A two-dimensional donor in a half disc with a harmonic potential: Temple and Lehmann bounds

In effective atomic units, H = −½∇² − 1/r + 0.005r² acts in the 2D continuum region r < 4, 0 < φ < π, with ψ = 0 at r = 4 and ψ = 0 on the flat part of the boundary. Enclose E, the lowest level with the angular factor sin φ. Levels are counted within that sector.

Bounds, including intermediate ones, are rounded outwards (lower ones down, upper ones up). Gaps and percentages come from the printed numbers.

If E < ρ ≤ E₂, the second level, then (H − E)(H − ρ) ≥ 0. That gives Temple's E ≥ ⟨H⟩ − variance/(ρ − ⟨H⟩) whenever ⟨H⟩ < ρ. The term 0.005r² is at least 0. Removing the wall at r = 4 lowers every level, to the Coulomb level n = 1 + 3/2 = 5/2, so E₂ ≥ −1²/(2·2.5²) = −0.08000. A share 0.38 of the kinetic energy holds −1/r above its level n = 3/2, −(2/9)/0.38. The other 0.62 sees the empty cavity, whose second level exceeds 1.538, so E₂ ≥ 0.62·1.538 − (2/9)/0.38 ≥ 0.3687. The tangent 1/r ≤ (3/8)/r² + 2/3 turns the empty cavity's Bessel order 1 into 1/2. That function's second positive zero exceeds 6.283, so E₂ ≥ 6.283²/32 − 2/3 ≥ 0.5669. Rounding down, take ρ = 0.56.

The angular factor is an eigenfunction of the angular Laplacian with eigenvalue −1. Put r = 4x and write the radial function as r f(x). On 0 < x < 1,
  Hf = [−25x f″ − 75f′ − (200 − 64x³)f]/(800x).
The measure is x³ dx, and f needs f(1) = 0. The first three basis functions are
  f₁ = 1 − x,  Hf₁ = −(5/32)/x + 1/4 + (2/25)x² − (2/25)x³
  f₂ = x − x²,  Hf₂ = −(3/32)/x + (1/4)x + (2/25)x³ − (2/25)x⁴
  f₃ = x² − x³,  Hf₃ = −1/4 + (7/32)x + (1/4)x² + (2/25)x⁴ − (2/25)x⁵
i, j | ⟨fᵢ, fⱼ⟩ | ⟨fᵢ, Hfⱼ⟩ | ⟨Hfᵢ, Hfⱼ⟩
1, 1 | 1/60 | −1/22400 | 777043/403200000
1, 2 | 1/105 | 169/201600 | 1536917/633600000
2, 2 | 1/168 | 1499/1008000 | ≈0.00330055758
1, 3 | 1/168 | 487/504000 | ≈0.00257092589
2, 3 | 1/252 | 8321/5544000 | 4113007/1098240000
3, 3 | 1/360 | 34313/22176000 | 5807091/1281280000

Alone, f₁ has ⟨H⟩ = −3/1120 ≈ −0.0027 and variance 0.1156. Subtracting 0.1156/0.5627 ≈ 0.2054 gives E ≥ −0.209.
The 2×2 secular equation 216000ε² − 217230ε − 19537 = 0 has roots −0.083074 and 1.0888 (rounded up), so E ≤ −0.083074. Lehmann's vector, which maximizes the Temple bound, is near
  f = 3f₁ − 2f₂ = 3 − 5x + 2x²,
  Hf = −(9/32)/x + 3/4 − ½x + (6/25)x² − (2/5)x³ + (4/25)x⁴,
with ⟨H⟩ = −4549/60000 ≈ −0.0758 and variance 0.01842. Subtracting 0.01842/0.6358 ≈ 0.0290 gives E ≥ −0.1048.
The 3×3 secular equation ε³ − 3.89977ε² + 2.40028ε + 0.247844 ≈ 0 has roots −0.089840, 0.89003 and 3.0996 (rounded up), so E ≤ −0.089840. Lehmann's vector is near
  f = 5f₁ − 7f₂ + 3f₃ = 5 − 12x + 10x² − 3x³,
  Hf = −(1/8)/x + 1/2 − (35/32)x + (23/20)x² − (24/25)x³ + (4/5)x⁴ − (6/25)x⁵,
with ⟨H⟩ = −52133/580800 ≈ −0.089761 and variance 0.001274. Subtracting 0.001274/0.6498 ≈ 0.001961 gives E ≥ −0.09173.

More polynomials close the gap, which is given relative to Δ = E₂ − E ≈ 0.973:
functions | Ritz upper | Temple with Ritz's vector | Lehmann lower | gap/Δ | seconds
1 | 0.00 | −0.21 | −0.21 | 0.22 | 0.002
2 | −0.083 | −0.125 | −0.105 | 0.023 | 0.002
3 | −0.0898 | −0.0924 | −0.0916 | 0.0018 | 0.003
4 | −0.090017 | −0.090082 | −0.090057 | 4.1e-5 | 0.004
6 | −0.090019785 | −0.090019839 | −0.090019814 | 3.0e-8 | 0.008

The lower bound that each floor gives, with three functions (the last is min Hψ/ψ for a polynomial with one node):
floor | ρ | Lehmann
free atom | −0.08 | −0.21223
shared kinetic energy | 0.3687 | −0.09233
inverse-square tangent | 0.5669 | −0.09151
local energy | 0.883 | −0.09044
At ρ = 0.56, raising the lower bound from −0.0916 to −0.090019814 closes 88% of the 3-function gap.

The sector's lowest level of H + gr² is concave in g, with slope ⟨r²⟩. Local-energy bounds put it above −0.086055 at g = 0.001, above −0.094001 at g = −0.001 and below −0.090019 at g = 0. The two chords give 3.964 ≤ ⟨r²⟩ ≤ 3.982.